The lowest energy per electron in the attractive Hubbard model on the face-centred cubic lattice

Spin-½ electrons move on an infinite three-dimensional lattice. The bond vectors, in the lattice basis, are (1,0,0), (0,1,0), (0,0,1), (1,0,−1), (1,−1,0), (0,1,−1). Each site has twelve bonds.

  H = −Σ_bonds t T_ij + Σ_sites U d_i,

with T_ij = Σ_σ (c†_iσ c_jσ + h.c.), n_i = n_i↑ + n_i↓ and d_i = n_i↑ n_i↓. Here t = 1 and U = −3. What is the least x = x_c for which H + xN ≥ 0 at every electron number N? Then −x_c is the infimum of the energy per electron.

Bounds are rounded outwards (lower ones down, upper ones up), and Lanczos's values of Δ up. Percentages come from the printed bounds.

A lower bound on x_c. A pair of energy Δ shows that x_c ≥ −Δ/2. The one-electron band is ε = −2 cos k₁ − 2 cos k₂ − 2 cos k₃ − 2 cos(k₁ − k₃) − 2 cos(k₁ − k₂) − 2 cos(k₂ − k₃). Apply c†_i↑ c†_i↓, summed over the cells R with phase exp(ik·R) at k = (0, 0, 0), to the empty lattice. Lanczos's recursion from this state has the diagonal elements −3, −8, −128/17, ≈−8.0796, ≈−8.0304 and squared couplings 48, 68, 18908/289, ≈62.900. Numbers marked ≈ are rounded from exact fractions, which the later steps use. Two vectors give Δ = −5.5 − √(6.25 + 48) ≤ −12.8654, and further ones −17.8344, −20.1804 and −21.4086.
A larger basis has every configuration, up to translation, that H reaches in a few steps from a pair within one site. With 147 of them, the lowest Δ is about −20.480 at k = (0, 0, 0), −17.510 at (0, 0, π/2), −11.024 at (0, 0, π), −16.510 at (0, π/2, π/2), −7.420 at (0, π, π), −15.426 at (2π/3, 2π/3, 2π/3) and −7.202 at (π, π/2, −π/2). At k = (0, 0, 0) the proved bounds are:
steps | configurations | x_c is at least
1 | 13 | 6.4327
2 | 55 | 9.0559
3 | 147 | 10.2401
4 | 309 | 10.8410
5 | 561 | 11.1822
One electron at k = (0, 0, 0) has energy at most −12.0000, so x_c ≥ 12, which is better.

An upper bound. Spread the terms of one cell of H + xN over equivalent places in a cluster operator h. The whole is then a positive sum of symmetric copies of h, so if the empty state is lowest in each, it is an exact ground state. The table has the least x for which this was proved, with each type of term's total shared equally and with the shares optimized. Sites are named by position, so 100 is the site at (1,0,0).
row | sites | bonds | equal weights | optimized | excess over 12 | seconds
(a) | 000 001 | 1 | 12.774 | 12.774 | 6.5% | <0.1
(b) | 000 001 010 | 3 | 12.529 | 12.529 | 4.4% | <0.1
(c) | 000 001 010 100 | 6 | 12.403 | 12.403 | 3.4% | <0.1
(d) | 010 011 100 101 110 | 8 | 12.473 | 12.326 | 2.7% | 0.1
(e) | 001 002 010 011 101 | 8 | 12.817 | 12.326 | 2.7% | 0.1
(f) | 001 010 011 100 101 110 | 12 | 12.275 | 12.275 | 2.3% | 0.2
(g) | 011 012 021 101 110 111 | 11 | 12.836 | 12.274 | 2.3% | 0.3
(h) | 001 002 010 011 100 101 110 | 15 | 12.492 | 12.237 | 2.0% | 1
(i) | 011 012 020 021 101 110 111 | 14 | 12.875 | 12.236 | 2.0% | 0.9
(j) | 002 003 011 012 101 102 110 111 | 18 | 12.614 | 12.209 | 1.7% | 3

Row (a), with sites numbered from 1 as listed, has bonds 12. At x = 12.78, take
  h = −6 T_12 − 3(d_1 + d_2)/2 + 12.78(n_1 + n_2)/2.
With 1, 2, … electrons the lowest levels are all positive: about 0.39, 0.007, 11.67, 22.56. So x_c ≤ 12.78. The table's 12.774 has a separate certificate, not shown, with less rounded coefficients.

Row (b) has bonds 12 13 23. At x = 12.53, take
  h = −6(T_12 + T_13 + T_23)/3 − 3(d_1 + d_2 + d_3)/3 + 12.53(n_1 + n_2 + n_3)/3.
The levels are all positive: about 0.18, 0.001, 5.84, 11.02, 16.88, 22.06. So x_c ≤ 12.53. The table's 12.529 has a separate certificate.

Row (d) has bonds 12 13 15 24 25 34 35 45. At x = 12.33, take
  h = −0.113(T_12 + T_13 + T_24 + T_34)/4 − 5.887(T_15 + T_25 + T_35 + T_45)/4 − 1.213(d_1 + d_2 + d_3 + d_4)/4 − 1.787 d_5 + 6.124(n_1 + n_2 + n_3 + n_4)/4 + 6.206 n_5.
The levels are all positive: about 0.06, 0.002, 1.47, 2.74, 4.22, 5.49, 6.96, 8.26, 15.50, 21.66. So x_c ≤ 12.33. The table's 12.326 has a separate certificate.

Row (f) has bonds 12 13 14 15 23 24 26 35 36 45 46 56. At x = 12.28, take
  h = −6(T_12 + T_13 + T_14 + T_15 + T_23 + T_24 + T_26 + T_35 + T_36 + T_45 + T_46 + T_56)/12 − 3(d_1 + d_2 + d_3 + d_4 + d_5 + d_6)/6 + 12.28(n_1 + n_2 + n_3 + n_4 + n_5 + n_6)/6.
The levels are all positive: about 0.05, 0.002, 1.96, 3.65, 5.61, 7.32, 9.29, 10.99, 13.73, 16.28, 19.01, 21.56. So x_c ≤ 12.28. The table's 12.275 has a separate certificate.

Row (j) is best, and equal weights reach only 12.275. Result: 12 ≤ x_c ≤ 12.209. So no larger complex can lie more than 0.209 per electron below the best of the trial states. The upper bound comes from row (j), by a separate certificate that is not shown.